Magnetization steps of spins 1/2 on a polyhedron of 18 triangles and 6 quadrilaterals

All 17 sites have spin s = 1/2. H = Σ J Sᵢ·Sⱼ over 39 bonds:
J = 1 on the path 1–2–…–17, 1–10, 1–12, 2–4, 2–6, 2–8, 2–9, 3–12, 4–6, 4–12, 4–13, 5–13, 6–8, 6–14, 7–15, 8–10, 8–15, 10–15, 10–16, 11–16, 12–16, 13–16, 13–17, 15–17
Bound the lowest energy E(S) of each total spin. With M the total Sᶻ, which M are provably the ground state's in H − hM?

Bounds on E(S) are rounded outwards (lower ones down, upper ones up), and the largest ε is rounded up. Gaps, steps and percentages come from the printed numbers.

The polarized state has E(17/2) = 39×0.25 = 9.75. A magnon Σ uᵢS⁻ᵢ lowers this by ε if εuᵢ = Σⱼ J sⱼ(uᵢ − uⱼ). Here Σⱼ J sⱼ is 1.5 on {1,3,5,7,9,11,14,17} and 3 on {2,4,6,8,10,12,13,15,16}, which leads to ε(ε − 3/2)(ε² − 5ε + 7/2)(ε² − 5ε + 5)²(ε³ − 7ε² + (29/2)ε − 8)²(ε³ − (17/2)ε² + 22ε − 17) = 0. The largest ε is the top root of ε³ − (17/2)ε² + 22ε − 17, just under 4.3131. Magnons are bosons whose hard cores and SᶻSᶻ repulsion (J > 0) only raise the energy, so E(17/2 − k) ≥ 9.75 − 4.3131k, and ε is the saturation field.

For S = 7/2, split H − (9/4)M into solvable pieces and their symmetry images, whose minima add up to a lower bound. S(A) sums the spins on the sites A, and a ⊗ b → c gives the sizes of two spins and of their sum. M′ is a piece's own M:
  (1/8) S₂·S(1,3) − (3/16)M′ is least at 1/2 ⊗ 1 → 1/2: (1/8)×(−1) − (3/16)×(1/2) = −7/32 [12 images]
  (1/12) S₂·S(3,9) − (1/8)M′ is least at 1/2 ⊗ 1 → 1/2: (1/12)×(−1) − (1/8)×(1/2) = −7/48; likewise S₆·S(5,7), S₁₀·S(9,11), S₁₂·S(3,11), S₁₃·S(5,17) and S₁₅·S(7,17)
  (1/6) S₄·S(3,5) − (1/4)M′ is least at 1/2 ⊗ 1 → 1/2: (1/6)×(−1) − (1/4)×(1/2) = −7/24; likewise S₈·S(7,9) and S₁₆·S(11,17)
  (1/12) S₄·S(2,6,12,13) is least at 1/2 ⊗ 2 → 3/2: (1/12)×(−3/2) = −1/8; likewise S₈·S(2,6,10,15) and S₁₆·S(10,12,13,15)
  (5/24) S(2,3,4)² − (1/2)M′ is least at spin 1/2: (5/24)×(3/4) − (1/2)×(1/2) = −3/32 [12 images]
  (1/4) S(2,4,6)² is least at spin 1/2: (1/4)×(3/4) = 3/16; likewise S(2,6,8)², S(4,12,13)², S(8,10,15)², S(10,15,16)² and S(12,13,16)²
  (3/8) S(1,3)·S(2,12) − (3/8)M′ is least at 1 ⊗ 1 → 0: (3/8)×(−2) − (3/8)×0 = −3/4 [6 images]
Bonds in several pieces get their full J: 2×3/8 + 2×1/8 = 1 on 1–2; 5/12 + 3/8 + 1/8 + 1/12 = 1 on 2–3; 1/2 + 5/12 + 1/12 = 1 on 2–4; 2×1/2 = 1 on 2–6; 2×5/12 + 1/6 = 1 on 3–4 (and bonds equivalent by symmetry). The pieces' fields total 3×3/8 + 6×3/16 = 9/4 on 1, 14; 2×1/2 + 2×3/8 + 2×3/16 + 1/8 = 9/4 on 2, 6, 10, 12, 13, 15; 2×1/2 + 3/8 + 1/4 + 2×3/16 + 2×1/8 = 9/4 on 3, 5, 7, 9, 11, 17; 4×1/2 + 1/4 = 9/4 on 4, 8, 16. Subtract the squares' s(s+1) terms, 9. The sum is −12×7/32 − 6×7/48 − 3×7/24 − 3×1/8 − 12×3/32 + 6×3/16 − 6×3/4 − 9 = −73/4, so at M = S, E(S) ≥ −73/4 + (9/4)S.

A moment bound minimizes ⟨H⟩ requiring only ⟨O†O⟩ ≥ 0 for spin polynomials O of a given degree, and that S² acts as S(S+1) in the moments used. From degree 2 it also uses two facts about a sector's lowest state: ⟨[H, Sᵢ·Sⱼ×Sₖ]⟩ = 0, and ⟨[O, [H, O]]⟩ ≥ 0 for O = Σ c Sᵢ·Sⱼ. At S = 7/2 the sizes are 21 (<0.1 s) and 704 (2 s) moments. Certified bounds on E(S), with the pieces retuned for each S:
S | multiplets | magnons ≥ | pieces ≥ | degree 1 ≥ | degree 2 ≥ | trial ≤
15/2 | 16 | 5.436 | 5.250 | −7.452 | 5.396 | 5.437
13/2 | 119 | 1.123 | 0.750 | −10.788 | 1.379 | 1.545
11/2 | 544 | −3.190 | −3.750 | −13.495 | −2.057 | −1.797
9/2 | 1700 | −7.503 | −7.417 | −15.482 | −4.855 | −4.543
7/2 | 3808 | −11.816 | −10.375 | −16.681 | −7.034 | −6.700
5/2 | 6188 | −16.129 | −11.750 | −17.370 | −8.556 | −8.400
3/2 | 7072 | −20.442 | −11.750 | −17.773 | −9.061 | −8.643
1/2 | 4862 | −24.755 | −11.750 | −17.937 | −9.243 | −8.837

Relative to the spectrum's width, about 9.75 + 8.837 = 18.587, the worst gaps to the trial energies are 86% for magnons (at S = 1/2), 20% for pieces (at S = 7/2), 69% for degree 1 (at S = 15/2) and 2.2% for degree 2 (at S = 3/2).

M = S is lowest wherever its trial energy − hS is below the lower bound − hS′ of every other spin S′. That proves these steps below saturation:
  M = 5/2 between h = −8.4 + 9.061 = 0.661 and −7.034 + 8.4 = 1.366
  M = 11/2 between h = −1.797 + 4.855 = 3.058 and 1.379 + 1.797 = 3.176
  M = 13/2 between h = 1.545 + 2.057 = 3.602 and 5.436 − 1.545 = 3.891
  M = 15/2 between h = 5.437 − 1.379 = 4.058 and 9.75 − 5.437 = 4.313
The widest of these, at 5/17 of the full M, spans 16% of the saturation field. The table leaves M = 1/2, 3/2, 7/2 and 9/2 undecided.